Three qubits on a chain with antisymmetric exchange, and one mode with bond coupling

With Pauli matrices X, Y, Z and an untruncated oscillator a, in units of a's quantum,
H = 0.25(X₁Z₂ − Z₁X₂ + X₂Z₃ − Z₂X₃) + a†a + 0.5(X₁Z₂ − Z₁X₂ − X₂Z₃ + Z₂X₃)(a + a†).
Bound the ground energy E from below, by sums of squares and by constraints on the ground state's moments.

Bounds are rounded outwards (lower ones down, upper ones up). Gaps and percentages come from the printed numbers, unless stated otherwise.

H is real and commutes with X₁Z₂X₃ and Y₁Y₂Y₃. A Ritz state with up to 16 quanta gives E ≤ −2.07657, which is S ≈ 1.37 below the uncoupled level at −0.707. Dropping the square A†A with A = 0.5(X₁Z₂ − Z₁X₂ − X₂Z₃ + Z₂X₃) + a leaves −1 + 0.25(X₁Z₂ − Z₁X₂ + X₂Z₃ − Z₂X₃) + 0.5(Y₁Y₂ − X₁X₃ − Z₁Z₃ + Y₂Y₃), so E ≥ −2.2248, a gap of 0.11 S.

Any other squares A†A may be dropped too, if what remains acts on the qubits alone. Letting A combine a, a† and qubit operators of the same symmetry gives −2.1098, closing 78% of that gap. Further terms in A, the best pair first, with the runners-up in brackets:
X₁X₃a and X₁X₃a†: −2.0971, 86% closed (in their place, the pair with Z₁Z₃a would reach about −2.0971 and that with Y₁Y₃a −2.0982).
Y₁Y₃a and Y₁Y₃a†: −2.0929, 89% closed (in their place, the pair with Z₁Z₃a would reach about −2.0929 and that with X₁Z₂a −2.0929).
Z₁Z₃a and Z₁Z₃a†: −2.0806, 97% closed (in their place, the pair with X₁Z₂a would reach about −2.0912 and that with Z₂X₃a −2.0912).
X₁Z₂a and X₁Z₂a†: −2.0798, 98% closed (in their place, the pair with Z₁X₂a would reach about −2.0798 and that with X₂Z₃a −2.0798).

Pruned and rounded, such a certificate is H = R + Σ Qᵢⱼvᵢ†vⱼ, with Q positive semidefinite and given by its lower triangle:
v = (X₁Z₂, Y₁Y₂, Z₁X₂, X₂Z₃, Y₂Y₃, Z₂X₃, iX₁Y₂Z₃, iZ₁Y₂X₃, a, a†, X₁X₃a),
Q = [0.279; −0.019, 0.081; −0.233, 0.019, 0.279; −0.278, 0.019, 0.233, 0.279; 0.019, −0.08, −0.019, −0.019, 0.081; 0.233, −0.019, −0.278, −0.233, 0.019, 0.279; 0.083, −0.087, −0.066, −0.083, 0.087, 0.066, 0.111; −0.066, 0.087, 0.083, 0.066, −0.087, −0.083, −0.103, 0.111; 0.475, 0.047, −0.475, −0.475, −0.047, 0.475, 0.054, −0.054, 0.97; 0.025, −0.047, −0.025, −0.025, 0.047, 0.025, 0.054, −0.054, 0, 0.029; 0, 0, 0, 0, 0, 0, 0, 0, 0, 0, 0.001].
Expanding reproduces H's terms with oscillators, here up to adjoints:
X₁Z₂a: 0.475 + 0.025 = 0.5
Z₁X₂a: −0.475 − 0.025 = −0.5
X₂Z₃a: −0.475 − 0.025 = −0.5
Z₂X₃a: 0.475 + 0.025 = 0.5
a†a: 0.97 + 0.029 + 0.001 = 1
Y₁Y₂a: 0.047 − 0.047 = 0
Y₂Y₃a: −0.047 + 0.047 = 0
iX₁Y₂Z₃a: −0.054 + 0.054 = 0
iZ₁Y₂X₃a: 0.054 − 0.054 = 0
What remains is R = −1.529 + 0.046(X₁Z₂ − Z₁X₂ + X₂Z₃ − Z₂X₃) + 0.466(Y₁Y₂ + Y₂Y₃) − 0.118(X₁X₃ + Z₁Z₃) + 0.366Y₁Y₃, whose lowest eigenvalue gives E ≥ −2.131. This short version closes 63% of the first gap.

Allowing every A that is linear in the oscillator is the same as minimizing ⟨H⟩ over moments of degree 2 with all ⟨A†A⟩ ≥ 0, and gives −2.0798. An eigenstate also has ⟨[H, O]⟩ = 0, which that optimum violates. Of the most violated cases, these four gain most, with shares from unrounded bounds:
[H, Y₁Y₂a] = 0.5(X₁Z₂ − Z₁X₂) − 0.5i(Y₁X₂X₃ + Y₁Z₂Z₃) − Y₁Y₂a + 0.5i(Y₁X₂X₃a + Y₁Z₂Z₃a) − i(Y₁X₂X₃a² + Y₁X₂X₃a†a + Y₁Z₂Z₃a² + Y₁Z₂Z₃a†a) has the mean 0.13. Imposed alone, it closes 19% of what is left.
[H, Y₂Y₃a] = −0.5(X₂Z₃ − Z₂X₃) − 0.5i(X₁X₂Y₃ + Z₁Z₂Y₃) − Y₂Y₃a − 0.5i(X₁X₂Y₃a + Z₁Z₂Y₃a) − i(X₁X₂Y₃a² + X₁X₂Y₃a†a + Z₁Z₂Y₃a² + Z₁Z₂Y₃a†a) has the mean −0.13. Imposed alone, it closes 19% of what is left.
[H, iX₁Y₂Z₃a] = 0.5(X₁Z₂ + X₂Z₃) + 0.5i(X₁X₂Y₃ − Y₁Z₂Z₃) − 0.5(X₁Z₂a − X₂Z₃a) − iX₁Y₂Z₃a + X₁Z₂a² + X₁Z₂a†a + X₂Z₃a² + X₂Z₃a†a has the mean −0.13. Imposed alone, it closes 5.3% of what is left.
[H, iZ₁Y₂X₃a] = 0.5(Z₁X₂ + Z₂X₃) + 0.5i(Y₁X₂X₃ − Z₁Z₂Y₃) − 0.5(Z₁X₂a − Z₂X₃a) − iZ₁Y₂X₃a + Z₁X₂a² + Z₁X₂a†a + Z₂X₃a² + Z₂X₃a†a has the mean 0.13. Imposed alone, it closes 5.3% of what is left.
A ground state has ⟨O†[H, O]⟩ ≥ 0 as well, since O cannot lower its energy. One case limits the fourth moment:
O = a²: ⟨X₁Z₂a†²a − Z₁X₂a†²a − X₂Z₃a†²a + Z₂X₃a†²a + 2a†²a²⟩ ≤ 0.

In the table O runs over the products whose commutator fits the degree, and ⟨Oᵢ†[H, Oⱼ]⟩ is a positive matrix.
constraints | moments | lower bound | gap/S | time
degree 2: squares | 51 | −2.0798 | 0.0024 | 10 ms
and [H, O] | 51 | −2.0789 | 0.0017 | 20 ms
and O†[H, O] | 51 | −2.0789 | 0.0017 | 50 ms
degree 4: squares alone | 125 | −2.0797 | 0.0023 | 0.1 s
and O†[H, O] for O = a² | 125 | −2.0786 | 0.0015 | 60 ms
and [H, O] | 125 | −2.07709 | 3.8e-4 | 70 ms
and O†[H, O] | 125 | −2.07684* | 2.0e-4 | 0.5 s
*Proved, but the solver was too inaccurate to tell whether these constraints give more.
Squares of degree 4 alone gain nothing beyond numerical accuracy, as their quartic terms cannot cancel. The solver's residuals are bounded with the ground state's ‖aᵏψ‖ ≤ 2ᵏ, which follows from taking those powers for O. Maximizing ⟨H⟩ under the last row's constraints gives E ≤ −2.0711 with no trial state.

With ⟨H⟩ held below the Ritz bound, the sixth row encloses these moments of the equal mixture of ground states:
moment | first row's optimum (uncertified) | proved
⟨X₁Z₂⟩ | −0.159 | [−0.43, 0.12]
⟨Z₁X₂⟩ | 0.159 | [−0.12, 0.43]
⟨X₂Z₃⟩ | −0.159 | [−0.43, 0.12]
⟨Z₂X₃⟩ | 0.159 | [−0.12, 0.43]
⟨X₁Z₂a⟩ | −0.950 | [−1.02, −0.87]
⟨Z₁X₂a⟩ | 0.950 | [0.87, 1.02]
⟨X₂Z₃a⟩ | 0.950 | [0.87, 1.02]
⟨Z₂X₃a⟩ | −0.950 | [−1.02, −0.87]
⟨a²⟩ | 1.900 | [1.88, 1.90]